Casimir bounds for spins 1/2 on a triangular prism

All 6 sites have spin s = 1/2. H = Σ J Sᵢ·Sⱼ over 9 bonds:
J = 1 on 1–2, 1–3, 1–4, 2–3, 2–5, 3–6, 4–5, 4–6, 5–6
Bound E₀, the lowest of its 64 energies, by splitting H into solvable pieces.

Bounds are rounded outwards (lower ones down, upper ones up). Gaps, the slack and its shares come from the printed numbers.

If H is a sum of pieces, E₀ is at least the sum of their lowest eigenvalues. S(A) sums the spins on the sites A, so S(A)² = Σ s(s+1) + 2Σ Sᵢ·Sⱼ. Two such spins of sizes a and b, coupled to c (written a ⊗ b → c), have S(A)·S(B) = [c(c+1) − a(a+1) − b(b+1)]/2. Images are under the 12 symmetries generated by (1 2)(4 5), (2 3)(5 6) and (1 4)(2 5)(3 6).

Minimizing each bond, E₀ ≥ −9×(1/2)×(1/2 + 1) = −6.75. That would need S₁·S(2,3,4) = −3×0.75 = −2.25, below its minimum −1.25.

A star is a site with some of its neighbours. A linear program shares the couplings among stars:
  0.5 S₁·S(2,3,4) ≥ −0.5×(1/2)×(3/2 + 1) = −0.625; likewise S₂·S(1,3,5), S₃·S(1,2,6), S₄·S(1,5,6), S₅·S(2,4,6) and S₆·S(3,4,5)
Pairs in several pieces get their full J: 2×0.5 = 1 on 1–2, 1–4 (and pairs equivalent by symmetry). So E₀ ≥ −6×0.625 = −3.75. Triangles such as S(1,2,3)² gain nothing. Bicliques such as S(1,5)·S(2,4) gain nothing.

S(A)², S(B)² and S(A)·S(B) commute, so mixed pieces are solvable too, bonded or not:
  (2/5) S₁·S(2,3,4) + (1/15) S(2,3,4)² is least at 1/2 ⊗ 3/2 → 1: (2/5)×(−5/4) + (1/15)×(15/4) = −1/4 [6 images]
  −(2/15) S₁·S(5,6) + (1/30) S(5,6)² is least at 1/2 ⊗ 1 → 3/2: −(2/15)×(1/2) + (1/30)×2 = 0 [6 images]
  (1/5) S₁·S₄ ≥ −(1/5)×(1/2)×(1/2 + 1) = −3/20; likewise S₂·S₅ and S₃·S₆
Pairs in several pieces get their full J: 2×2/5 + 2/15 + 1/15 = 1 on 1–2; 2×2/5 + 1/5 = 1 on 1–4; 2×2/15 − 2×2/15 = 0 on 1–5 (and pairs equivalent by symmetry). Subtract the squares' s(s+1) terms, (8/5)×(3/4) = 6/5. So E₀ ≥ −6×1/4 − 3×3/20 − 6/5 = −63/20.

Any state's mean energy bounds E₀ from above. A collinear state with 2, 3, 4 down frustrates 2–3, 5–6 and gives −7×0.25 + 2×0.25 = −1.25. In a coupled state Sᵢ acts as gᵢS(A) (projection theorem), with g = 1 at first. Joining A to B adds the energy K times the product S(A)·S(B), where K = Σ J gᵢgⱼ over the bonds between them:
  Align S(1,6) to 1: g = 1/2.
  Align S(3,4) to 1: g = 1/2.
  S₂ with S₅, 1/2 ⊗ 1/2 → 0: product (0 − 0.75 − 0.75)/2 = −0.75, K = 1, energy −0.75.
  S(1,6) with S(3,4), 1 ⊗ 1 → 0: product (0 − 2 − 2)/2 = −2, K = 4×1×(1/2)×(1/2) = 1, energy −2.
So E₀ ≤ −0.75 − 2 = −2.75, with S = 0.

method | certified E₀ | relative gap to −3.05277
9 bonds | ≥ −6.7500 | 121%
+ 24 stars | ≥ −3.7500 | 23%
+ 2 triangles | ≥ −3.7500 | 23%
+ 3 bicliques | ≥ −3.7500 | 23%
15 pieces as above | ≥ −3.1500 | 3.2%
SDP, ⟨O†O⟩ ≥ 0 for O linear in the spins (3 moments, <0.1 s) | ≥ −4.5001 | 47%
SDP, O quadratic (11 moments, <0.1 s) | ≥ −3.05278 | <0.001%
collinear | ≤ −1.2500 | 59%
coupled | ≤ −2.7500 | 9.9%
diagonalization (blocks ≤ 9, <0.1 s) | −3.05278 to −3.05277 | 0

Uncertified ⟨Sᵢ·Sⱼ⟩, averaged over images, in the ground state (coupled state in brackets): −0.208 (−0.167) on 1–2, −0.602 (−0.583) on 1–4. The last split's slack, −3.05277 + 3.15 = 0.09723, divides among its pieces by how far their means in that state (from unrounded correlations) exceed their minima:
piece | mean | minimum | share with images
0.2 S₁·S₄ | −0.1203 | −0.15 | 92%
0.4 S₁·S(2,3,4) + (1/15) S(2,3,4)² | −0.24909 | −0.25 | 6%
−(2/15) S₁·S(5,6) + (1/30) S(5,6)² | 0.00045 | 0 | 3%
Rounding makes the shares total 101%.

Diagonalization finds S = 0 for the ground state. It puts other total spins, led by 1, above −2.0308, so at least 1.02197 higher.